The Neumann gap of a polyomino of 22 squares

· · A B C · ·
· D E F G H ·
· I J K L · ·
M N O P Q · ·
R · · S T U V

With ∂ψ/∂n = 0 on the boundary of these 22 unit squares, the continuum −∇² has λ₁ = 0. Bound λ₂. Where is its eigenfunction steepest?

Bounds are rounded outwards (lower ones down, upper ones up). Widths come from the printed bounds.

Let m be the mean of ψ on a square. Over adjacent pairs, Σ(m − m′)² ≤ ∫|∇ψ|², and the variance within the squares is at most ∫|∇ψ|²/π². Adding the variances between and within them gives 1/λ₂ ≤ 1/a + 1/π², where a is the gap of the squares' graph Laplacian.

Dropping AE, CG, DI, EJ, GL, NO, OP, PQ and ST leaves a tree. Join every pair of squares by its path. By Cauchy–Schwarz, 22/a is at most the largest total length of the paths through one link.

link | smaller side | sizes | each side's summed distances to it | total length
FK | ABCDEFGH | 8, 14 | 11, 35 | 8×14 + 14×11 + 8×35 = 546
JK | IJMNOR | 6, 16 | 11, 37 | 6×16 + 16×11 + 6×37 = 494
KL | LQTUV | 5, 17 | 10, 39 | 5×17 + 17×10 + 5×39 = 450
LQ | QTUV | 4, 18 | 6, 56 | 4×18 + 18×6 + 4×56 = 404
IJ | IMNR | 4, 18 | 6, 54 | 4×18 + 18×6 + 4×54 = 396
QT | TUV | 3, 19 | 3, 74 | 3×19 + 19×3 + 3×74 = 336
IN | MNR | 3, 19 | 3, 72 | 3×19 + 19×3 + 3×72 = 330
BF | ABC | 3, 19 | 2, 55 | 3×19 + 19×2 + 3×55 = 260
TU | UV | 2, 20 | 1, 93 | 2×20 + 20×1 + 2×93 = 246
MN | MR | 2, 20 | 1, 91 | 2×20 + 20×1 + 2×91 = 242
EF | DE | 2, 20 | 1, 57 | 2×20 + 20×1 + 2×57 = 174
FG | GH | 2, 20 | 1, 57 | 2×20 + 20×1 + 2×57 = 174
KP | PS | 2, 20 | 1, 51 | 2×20 + 20×1 + 2×51 = 162
UV | V | 1, 21 | 0, 113 | 21 + 113 = 134
MR | R | 1, 21 | 0, 111 | 21 + 111 = 132
DE | D | 1, 21 | 0, 77 | 21 + 77 = 98
GH | H | 1, 21 | 0, 77 | 21 + 77 = 98
AB | A | 1, 21 | 0, 75 | 21 + 75 = 96
BC | C | 1, 21 | 0, 75 | 21 + 75 = 96
PS | S | 1, 21 | 0, 71 | 21 + 71 = 92
JO | O | 1, 21 | 0, 63 | 21 + 63 = 84

So a ≥ 11/273 and λ₂ ≥ 0.0401. The full Laplacian has the diagonal (2, 3, 2, 2, 4, 4, 4, 1, 3, 4, 4, 3, 2, 3, 3, 4, 3, 1, 2, 3, 2, 1). With 0.18 taken off it, the pivots are 1.82, 2.27, 1.38, 1.82, 2.55, 2.56, 2.30, 0.386, 2.09, 2.35, 2.15, 0.268, 1.82, −0.046, 220, 5.86, 3.22, 0.147, 1.58, 1.68, 1.22, 0.0025. Only N's is negative, so a > 0.18 and λ₂ ≥ 0.176. From above, try a bilinear ψ with these corner values:

  ·   ·  −5  −5  −4  −3   ·   ·
  ·  −6  −5  −4  −3  −2  −2   ·
  ·  −6  −5  −3  −1  −1  −2   ·
−11  −8  −5  −1   3   4   ·   ·
−12 −10  −5   3   7  12  21  24
−12 −12   ·   7   9  15  21  24

Summed from A to V, ∫|∇ψ|² = (4 + 12 + 12 + 6 + 16 + 28 + 16 + 4 + 34 + 64 + 112 + 124 + 52 + 106 + 256 + 192 + 286 + 16 + 112 + 220 + 360 + 54)/6 = 1043/3, ∫ψ² = (814 + 582 + 330 + 1092 + 658 + 286 + 118 + 112 + 1312 + 472 + 64 + 118 + 3808 + 1816 + 268 + 420 + 1660 + 4768 + 1576 + 4270 + 10890 + 18252)/36 = 26843/18 and ∫ψ = −3/4. Without its mean, ψ gives λ₂ ≤ 0.234. On triangles of diameter h, Crouzeix–Raviart elements with Liu's correction, and conforming linear ones, give these lower and upper bounds:

h | edges | lower | upper | width/upper | time
1 | 146 | 0.195 | 0.234 | 17% | 10 ms
1/2 | 556 | 0.205 | 0.221 | 7.2% | 20 ms
1/4 | 2168 | 0.2097 | 0.2155 | 2.7% | 50 ms
1/8 | 8560 | 0.2114 | 0.2137 | 1.1% | 0.4 s (also bounding λ₃ to λ₆)

As the last mesh also gives λ₃ ≥ 0.288, the level is simple. An accurate trial state spends these percentages of its kinetic energy in each square, uncertified:

 ·  · <1 <1 <1  ·  ·
 · <1  1  1  1 <1  ·
 ·  2  3  4  5  ·  ·
 3  7 10 11 13  ·  ·
 1  ·  ·  6 14 15  3

Q, T and U take 42% of it, on 14% of the area.